The 4fδ level of CH⁶⁺ at R = 6 bohr

An electron in ℝ³ has H = −½Δ − 6/r_A − 1/r_B in atomic units, with A and B fixed 6 apart. In ξ = (r_A+r_B)/6 and η = (r_B−r_A)/6, 4fδ has axial angular momentum m = 2, no node in ξ and one node in η. We enclose the 4fδ eigenvalue E.

Bounds are rounded outwards (lower ones down, upper ones up). Gaps and percentages come from the printed numbers, unless stated otherwise.

At R = 0 the level is the 4f state of charge 7, at −49/32. 3dδ and 4fδ never cross, so at large R they end at −2 (n = 3 on A) and −9/8 (n = 4 on A), 4fδ with parabolic numbers n₁ = 0, n₂ = 1. The multipole series −9/8 − 1/R − 1/R² + 2/R³ estimates −1.3102, without proof.

With E = −(1/18)p², 2r_Ar_B(H−E) splits into
X = −∂(ξ²−1)∂ + 4/(ξ²−1) + p²(ξ²−1) − 42ξ on ξ > 1 and Y = −∂(1−η²)∂ + 4/(1−η²) + p²(1−η²) − 30η on |η| < 1.
Let α be X's lowest eigenvalue, and β Y's second. Both grow with p, and they cancel at the p of 4fδ. So any p and λ with α ≥ λ ≥ −β prove E ≥ −(1/18)p², and the reverse inequalities prove the reverse.

For a lower bound take p = 4.87 and λ = −23.5, and put ν = 42/2p = 2100/487 and x = 9.74(ξ−1). Expand in Laguerre functions, f = x e^(−x/2) Σ cₖLₖ⁽²⁾(x), whose squared norms go as the binomials C(k+2,2). X is the diagonal 19.48(k+3/2) − ν(ν−1) − 42, plus D†D with D = x d/dx + x/2 − 1613/487, minus 19.48/(x+19.48). D†D is a sum of squares that link neighbouring k. The last term is −1 plus more squares, since f²x/(x+19.48) is the minimum of (f−d)² + xd²/19.48 over a second series d with coefficients dₖ. Dropping the squares that reach k ≥ 2 can only lower X + 23.5. It leaves a diagonal tail ≥ 34.3 and this form, exact in the proof and rounded here:
−4.562c₀² + 44.75c₁² + (2.312c₀ + 3c₁)² + (c₀ − d₀)² + 3(c₁ − d₁)² + 0.1540(d₀ − d₁)².
Gaussian elimination, here and below on the exact form, gives the pivots 1.15 (d₀), 0.917 (c₀), 3.11 (d₁), 3.02 (c₁). Each negative one counts an eigenvalue under λ, and with no negative pivot, α ≥ −23.5.

On series Σ (2l+1)uₗPₗ⁽²⁾(η) of associated Legendre functions, Y − 23.5 has the form Σ C(l+2,4)[(2l+1)(l²+l−53.5)uₗ² + 30(l+3)(uₗ−uₗ₊₁)² + 23.7169(l+3)(l+4)(uₗ−uₗ₊₂)²/(2l+3)]. Dropping the squares that reach l ≥ 11 leaves a tail ≥ 78.5 and this symmetric 9×9 band matrix:
l | diagonal | to l+1 | to l+2 | pivot
2 | 14.14 | −150 | −101.6 | 14.1
3 | 150.9 | −900 | −553.4 | −1440
4 | 1440 | −3150 | −1811 | 3427
5 | 7653 | −8400 | −4597 | 6199
6 | 28607 | −18900 | −9961 | 12588
7 | 85359 | −37800 | −19336 | 27976
8 | 217708 | −69300 | −34602 | 87806
9 | 436291 | −118800 | – | 285916
10 | 740719 | – | – | 635269
With one negative pivot, β ≥ 23.5 and E ≥ −(1/18)(4.87)² ≥ −1.318.

For an upper bound keep every square, but set the coefficients with k ≥ 2 or l ≥ 11 to zero, which can only raise α and β. At p = 4.83, λ = −23.5 and ν = 100/23, X + 23.5 gives
−5.076c₀² + 42.73c₁² + (2.348c₀ + 3c₁)² + 3(1.348c₁)² + (c₀ − d₀)² + 3(c₁ − d₁)² + 0.1553(d₀ − d₁)² + 0.6211d₁²,
which is about −3.7 at (d₀, c₀, d₁, c₁) = (5, 6, 0, −1), so α < −23.5. Y − 23.5 gives Σ C(l+2,4)[(2l+1)(l²+l−53.5)uₗ² + 30(l+3)(uₗ−uₗ₊₁)² + 23.3289(l+3)(l+4)(uₗ−uₗ₊₂)²/(2l+3)]:
l | diagonal | to l+1 | to l+2 | pivot
2 | 12.48 | −150 | −99.98 | 12.5
3 | 141.8 | −900 | −544.3 | −1661
4 | 1409 | −3150 | −1781 | 3267
5 | 7569 | −8400 | −4522 | 5893
6 | 28415 | −18900 | −9798 | 11340
7 | 84967 | −37800 | −19020 | 20149
8 | 216979 | −69300 | −34036 | 26313
9 | 493164 | −118800 | – | −132875
10 | 1.025×10⁶ | – | – | 1.58×10⁶
With 2 negative pivots, β < 23.5 and E < −1.296.

Keeping N Laguerre and L Legendre terms, and tuning p, gives these bounds on E. The spreads are the distances between the two bounds on α, and on β, at the true p.
N | L | α spread | β spread | lower | upper | gap/(−E) | time
0 | 0 | – | – | −6.13 | none | – | 6 ms
2 | 3 | 0.08 | 33 | −3.41 | −1.04 | 181% | 8 ms
2 | 5 | 0.08 | 9 | −1.61 | −1.25 | 28% | 9 ms
2 | 7 | 0.08 | 1 | −1.350 | −1.302 | 3.7% | 8 ms
2 | 9 | 0.08 | 0.02 | −1.3089 | −1.3055 | 0.26% | 9 ms
3 | 11 | 4×10⁻⁵ | 0.0001 | −1.3060539 | −1.3060487 | 0.00040% | 9 ms
4 | 13 | 5×10⁻⁸ | 3×10⁻⁷ | −1.306049177 | −1.306049164 | 1.0×10⁻⁶% | 9 ms
The first row, with no squares, solves 6p + 21/p − 441/p² = 61. With long cuts but one whole group of squares omitted, the bound is −2.62 without p²(1−η²) (101% too low), −2.58 without 30(1−η) (98% too low), −1.45 without D†D (11% too low) and −1.3114 without the differences of the dₖ (0.41% too low). The estimate −1.3102 was 0.32% too low.

Uncertified, the eigenfunctions of X and Y for 4fδ have ⟨ξ⟩ = 1.391, ⟨ξ²⟩ = 1.982, ⟨η⟩ = 0.474 and ⟨η²⟩ = 0.324. So ⟨1/r_A⟩ = (1/3)(1.391 + 0.474)/(1.982 − 0.324) = 0.375, ⟨1/r_B⟩ = (1/3)(1.391 − 0.474)/(1.982 − 0.324) = 0.184. Their unrounded values give ⟨−½Δ⟩ = 1.13 and, by the virial theorem, dE/dR = 0.030.

Changing the number of η nodes from 1, cuts that reach a gap of 0.01% before rounding give:
level | ξ, η nodes | p | N | L | E
3dδ | 0, 0 | 6.2 | 2 | 10 | [−2.1627, −2.1624]
4fδ | 0, 1 | 4.8 | 3 | 10 | [−1.3062, −1.3060]
5gδ | 0, 2 | 4.1 | 4 | 10 | [−0.92277, −0.92271]
6hδ | 0, 3 | 3.5 | 4 | 11 | [−0.69264, −0.69262]
7iδ | 0, 4 | 3.1 | 5 | 11 | [−0.51702, −0.51700]